Casimir bounds for Fe₅ as a centred tetrahedron

All 5 sites are Fe³⁺ (s = 5/2). H = Σ J Sᵢ·Sⱼ over 10 bonds (model values, cm⁻¹):
J = 20 on 1–5, 2–5, 3–5, 4–5
J = 10 on 1–2, 1–3, 1–4, 2–3, 2–4, 3–4
Bound E₀, the lowest of its 7776 energies, by splitting H into solvable pieces.

Bounds are rounded outwards (lower ones down, upper ones up). Gaps come from the printed bounds.

If H is a sum of pieces, E₀ is at least the sum of their lowest eigenvalues. S(A) sums the spins on the sites A, so S(A)² = Σ s(s+1) + 2Σ Sᵢ·Sⱼ. Two such spins of sizes a and b, coupled to c (written a ⊗ b → c), have S(A)·S(B) = [c(c+1) − a(a+1) − b(b+1)]/2. Images are under the 24 symmetries generated by (3 4), (1 2) and (2 3).

Minimizing each bond, E₀ ≥ −6×10×(5/2)×(5/2 + 1) − 4×20×(5/2)×(5/2 + 1) = −1225. That would need S₁·S(2,3,4,5) = −4×8.75 = −35, below its minimum −27.5.

A star is a site with some of its neighbours. A linear program shares the couplings among stars:
  5 S₁·S(2,3,4,5) ≥ −5×(5/2)×(10 + 1) = −137.5; likewise S₂·S(1,3,4,5), S₃·S(1,2,4,5) and S₄·S(1,2,3,5)
  15 S₅·S(1,2,3,4) ≥ −15×(5/2)×(10 + 1) = −412.5
Pairs in several pieces get their full J: 2×5 = 10 on 1–2; 15 + 5 = 20 on 1–5 (and pairs equivalent by symmetry). So E₀ ≥ −4×137.5 − 412.5 = −962.5. No weights do better: ⟨Sᵢ·Sⱼ⟩ = −6.875 on 1–2, 1–3, 1–4, 1–5, 2–3, 2–4, 2–5, 3–4, 3–5, 4–5 obeys all such inequalities at this energy. But it makes S(1…5)² = 43.75 + 2×(−10×6.875) = −93.75, below its minimum 0.75.

Adding cliques:
  5 S₅·S(1,2,3,4) ≥ −5×(5/2)×(10 + 1) = −137.5
  2.5 S(1,2,3,5)² ≥ 0; likewise S(1,2,4,5)², S(1,3,4,5)² and S(2,3,4,5)²
Pairs in several pieces get their full J: 2×5 = 10 on 1–2; 4×5 = 20 on 1–5 (and pairs equivalent by symmetry). Subtract the squares' s(s+1) terms, 40×8.75 = 350. So E₀ ≥ −137.5 − 350 = −487.5. Bicliques such as S(1,2)·S(3,4,5) gain nothing.

S(A)², S(B)² and S(A)·S(B) commute, so mixed pieces are solvable too, bonded or not:
  20 S₅·S(1,2,3,4) + 5 S(1,2,3,4)² is least at 5/2 ⊗ 5 → 5/2: 20×(−15) + 5×30 = −150
Subtract the squares' s(s+1) terms, 20×8.75 = 175. So E₀ ≥ −150 − 175 = −325.

Any state's mean energy bounds E₀ from above. A collinear state with 2, 3, 4 down frustrates 1–5, 2–3, 2–4, 3–4 and gives −3×125 − 3×62.5 + 3×62.5 + 125 = −250. In a coupled state Sᵢ acts as gᵢS(A) (projection theorem), with g = 1 at first. Joining A to B adds the energy K times the product S(A)·S(B), where K = Σ J gᵢgⱼ over the bonds between them:
  Align S(1,5) to 5: g = 1/2, inner bonds 20×6.25 = 125.
  Align S(2,3,4) to 15/2: g = 1/3, inner bonds 3×10×6.25 = 187.5.
  S(1,5) with S(2,3,4), 5 ⊗ 15/2 → 5/2: product (8.75 − 30 − 63.75)/2 = −42.5, K = 3×10×(1/3)×(1/2) + 3×20×(1/3)×(1/2) = 15, energy −637.5.
So E₀ ≤ 125 + 187.5 − 637.5 = −325, with S = 5/2.

method | certified E₀ | relative gap to −325.00
10 bonds | ≥ −1225.00 | 277%
+ 55 stars | ≥ −962.50 | 196%
+ 16 cliques | ≥ −487.50 | 50%
+ 25 bicliques | ≥ −487.50 | 50%
1 piece as above | ≥ −325.00 | 0
SDP, ⟨O†O⟩ ≥ 0 for O linear in the spins (2 moments, <0.1 s) | ≥ −350.01 | 7.7%
SDP, O quadratic (9 moments, <0.1 s) | ≥ −326.26 | 0.39%
collinear | ≤ −250.00 | 23%
coupled | ≤ −325.00 | 0

The bounds meet: E₀ = −325 cm⁻¹ exactly, and the coupled state minimizes every piece of the last split at once.